Completing the square for a well between two plateaus

(a) A particle on the line has H = −d²/dx² + V with V = 12 tanh⁴x − 2 tanh³x (ħ²/2m = 1). E₀ is its lowest energy. Bound E₀ from below by factorizing H, and from above by a trial state.
(b) As in (a), with V = 36 tanh⁴x − 2 tanh³x.
(c) As in (a), with V = 60 tanh⁴x − 2 tanh³x.

Bounds are rounded outwards (lower ones down, upper ones up). Gaps, and the percentages by which bounds miss, come from the rounded numbers as printed.

(a) Put t = tanh x ∈ (−1, 1), so that t′ = 1 − t² and V = 12t⁴ − 2t³, which tends to 14 on the left and 10 on the right.

For real W(x), integrating ‖ψ′ + Wψ‖² by parts gives H = A†A + U, with A = d/dx + W and U = V + W′ − W². As A†A ≥ 0, E₀ ≥ inf U, and a number lies under U if the difference can be written with no negative term.

With W = at, U = 12t⁴ − 2t³ − (a² + a)t² + a, and inf U is largest near a = 1.61. For W = 3t/2,
  W′ = 3/2 − 3t²/2 and W² = 9t²/4
  U = 12t⁴ − 2t³ − 15t²/4 + 3/2
  U − 1 = 12t⁴ − 2t³ − 15t²/4 + 1/2 = 12(t² − t/12 − 1/6)² + (1/6)(1 − t)² ≥ 0
so E₀ ≥ 1.

With W = bt³ + at, U = −b²t⁶ + (−2ab − 3b + 12)t⁴ − 2t³ + (−a² − a + 3b)t² + a, and inf U is largest near a = 1.54 and b = 1.37. For W = 7t³/5 + 3t/2,
  W′ = −21t⁴/5 + 27t²/10 + 3/2 and W² = 49t⁶/25 + 21t⁴/5 + 9t²/4
  U = −49t⁶/25 + 18t⁴/5 − 2t³ + 9t²/20 + 3/2
  U − 3/2 = −49t⁶/25 + 18t⁴/5 − 2t³ + 9t²/20 = t²(1 − t)[(t − 1/3)²(49t/25 + 7927/2625) + (216/875)(t + 17/54)²] + 9t²/100 ≥ 0
so E₀ ≥ 3/2 = 1.5.

Upper bound. The mean energy of any trial state is at least E₀. Take ψ = φ = e^(x/4) (sech x)^(5/2), so that ψ′/φ = 1/4 − 5t/2. Averaging over the normalized φ², (n + 5)⟨tⁿ⁺¹⟩ = n⟨tⁿ⁻¹⟩ + (1/2)⟨tⁿ⟩, so ⟨t⟩ = 1/10, ⟨t²⟩ = 7/40, ⟨t³⟩ = 23/560 and ⟨t⁴⟩ = 611/8960. Then
  kinetic = ⟨25t²/4 − 5t/4 + 1/16⟩ = 35/32 − 1/8 + 1/16 = 33/32
  potential = ⟨12t⁴ − 2t³⟩ = 1833/2240 − 23/280 = 1649/2240
and E₀ ≤ 33/32 + 1649/2240 = 3959/2240 < 1.768.

So 1.500 ≤ E₀ ≤ 1.768, a gap of 15% of the zero-point energy (1.74). Numerically (uncertified) E₀ ≈ 1.7409. On the same scale the lower bounds 1.000 and 1.500 miss it by 43% and 14%, and the upper by 1.6%. In the numerical state, and for the last W, ⟨A†A⟩ makes up 16% of E₀ − 3/2 and ⟨U − 3/2⟩ the other 84%.

(b) Put t = tanh x ∈ (−1, 1), so that t′ = 1 − t² and V = 36t⁴ − 2t³, which tends to 38 on the left and 34 on the right.

With W = at, U = 36t⁴ − 2t³ − (a² + a)t² + a, and inf U is largest near a = 2.71. For W = 5t/2,
  W′ = 5/2 − 5t²/2 and W² = 25t²/4
  U = 36t⁴ − 2t³ − 35t²/4 + 5/2
  U − 11/6 = 36t⁴ − 2t³ − 35t²/4 + 2/3 = 36(t² − t/36 − 1/8)² + (2/9)(t − 9/16)² + 13/384 ≥ 0
so E₀ ≥ 11/6 > 1.83.

Upper bound. Take ψ = φ = sech⁴x, so that ψ′/φ = −4t. Averaging over the normalized φ², (n + 8)⟨tⁿ⁺¹⟩ = n⟨tⁿ⁻¹⟩, so ⟨t²⟩ = 1/9, ⟨t³⟩ = 0 and ⟨t⁴⟩ = 1/33. Then
  kinetic = ⟨16t²⟩ = 16/9
  potential = ⟨36t⁴ − 2t³⟩ = 12/11
and E₀ ≤ 16/9 + 12/11 = 284/99 < 2.87.

So 1.83 ≤ E₀ ≤ 2.87, a gap of 37% of the zero-point energy (2.82). Numerically (uncertified) E₀ ≈ 2.822. On the same scale the lower bound misses it by 35%, and the upper by 1.7%. In the numerical state, ⟨A†A⟩ makes up 21% of E₀ − 11/6 and ⟨U − 11/6⟩ the other 79%.

(c) Put t = tanh x ∈ (−1, 1), so that t′ = 1 − t² and V = 60t⁴ − 2t³, which tends to 62 on the left and 58 on the right.

With W = at, U = 60t⁴ − 2t³ − (a² + a)t² + a, and inf U is largest near a = 3.34. For W = 3t,
  W′ = 3 − 3t² and W² = 9t²
  U = 60t⁴ − 2t³ − 12t² + 3
  U − 62/27 = 60t⁴ − 2t³ − 12t² + 19/27 = (t − 1/3)²[60(t + 19/60)² + 19/60] + t²/3 ≥ 0
so E₀ ≥ 62/27 > 2.296.

With W = bt³ + at, U = −b²t⁶ + (−2ab − 3b + 60)t⁴ − 2t³ + (−a² − a + 3b)t² + a, and inf U is largest near a = 3.36 and b = 4.04. For W = 39t³/10 + 17t/5,
  W′ = −117t⁴/10 + 83t²/10 + 17/5 and W² = 1521t⁶/100 + 663t⁴/25 + 289t²/25
  U = −1521t⁶/100 + 1089t⁴/50 − 2t³ − 163t²/50 + 17/5
  U − 260/81 = (t − 1/3)²[(t + 1/3)²[(1521/100)(t + 1)(1 − t) + 19/100] + 3t²] + t²/60 ≥ 0
so E₀ ≥ 260/81 > 3.209.

Upper bound. Take ψ = φ = sech⁵x, so that ψ′/φ = −5t. Averaging over the normalized φ², (n + 10)⟨tⁿ⁺¹⟩ = n⟨tⁿ⁻¹⟩, so ⟨t²⟩ = 1/11, ⟨t³⟩ = 0 and ⟨t⁴⟩ = 3/143. Then
  kinetic = ⟨25t²⟩ = 25/11
  potential = ⟨60t⁴ − 2t³⟩ = 180/143
and E₀ ≤ 25/11 + 180/143 = 505/143 < 3.532.

So 3.209 ≤ E₀ ≤ 3.532, a gap of 9.3% of the zero-point energy. Numerically (uncertified) E₀ ≈ 3.4691. On the same scale the lower bounds 2.296 and 3.209 miss it by 34% and 7.5%, and the upper by 1.8%. In the numerical state, and for the last W, ⟨A†A⟩ makes up 4% of E₀ − 260/81 and ⟨U − 260/81⟩ the other 96%.